Particular solutions in a convex quadrilateral

The vertices are A(0, 0), B(9, 0), C(7, 2) and D(1, 2), anticlockwise. Enclose the lowest eigenvalues of the continuum −∇² with hard walls.

Bounds are rounded outwards (lower ones down, upper ones up), and the relative error ε is rounded up.

In polar coordinates about a corner, with θ = 0 on the next side and continuous across the polygon, write [ν] = J_ν(1.63r) sin νθ. If ν is a multiple of 180°/angle, this vanishes on both adjacent sides. The sum u of the terms below solves −∇²u = 1.63²u exactly, and is fitted to be small on the walls. Every fit starts from an accurate finite-element estimate of the level.

corner | angle | terms | r, θ at (4, 1) | value there
A | 63.43° | 0.01[2.838] + 0.02[5.675] | 4.123, 14.0° | 0.006
B | 45° | 0.01[4] | 5.099, 33.7° | −0.001
C | 135° | 0.87[4/3] + 0.6[8/3] + 0.47[4] + 0.18[16/3] + 0.13[20/3] | 3.162, 18.4° | 0.246
D | 116.57° | 0.99[1.544] − 1.19[3.088] + 1.28[4.633] − 0.43[6.177] + 0.58[7.721] | 3.162, 98.1° | 0.745

side | u at its midpoint, corner by corner | proved bound on its size along the side
AB | −0.0057 + 0.0115 = 0.0058 | 0.0087
BC | −0.0004 − 0.0029 = −0.0033 | 0.0069
CD | 0.0010 − 0.0025 = −0.0015 | 0.0034
DA | 0.0004 − 0.0001 = 0.0003 | 0.0038

On the disc of radius 1 about (4, 1), the angular mean of u is 0.996 J₀(1.63r), whose square integrates to 0.996²π×1²(J₀² + J₁²), with J₀ = 0.438 and J₁ = 0.573 at the rim. So ‖u‖ ≥ 1.27. Then ε = (wall maximum)√area/‖u‖ ≤ 0.0087√15/1.27 ≤ 0.027, and Moler–Payne puts a level between 1.63²/(1 ± ε), in [2.58, 2.74]. It is λ₁, since finite elements prove λ₂ ≥ 3.21. Longer sums, with the wavenumber refitted, give:

terms | relative error ε | lower | upper | time
16 | 0.018 | 2.614 | 2.711 | 0.1 s
24 | 0.0017 | 2.6579 | 2.6671 | 0.2 s
32 | 0.00013 | 2.66214 | 2.66284 | 0.2 s
40 | 9.5×10⁻⁶ | 2.662467 | 2.662519 | 0.3 s
48 | 1.4×10⁻⁶ | 2.6624889 | 2.6624965 | 0.4 s

With one corner left out and all 32 terms placed at the others, ε is 0.025 without C (ν = 4/3), 0.016 without D (ν = 1.544), 6.8×10⁻⁵ without A (ν = 2.838) and 6.8×10⁻⁵ without B (ν = 4).

Higher levels are enclosed in the same way, and numbered by finite-element bounds on their neighbours.

level | the one before ≤ | the next ≥ | ε, 48 terms | enclosure
2 | 2.67 | 4.16 | 2.8×10⁻⁶ | 3.244305 to 3.244324
3 | 3.25 | 5.44 | 1.1×10⁻⁵ | 4.201477 to 4.201570
4 | 4.21 | 7.00 | 4.6×10⁻⁵ | 5.51113 to 5.51165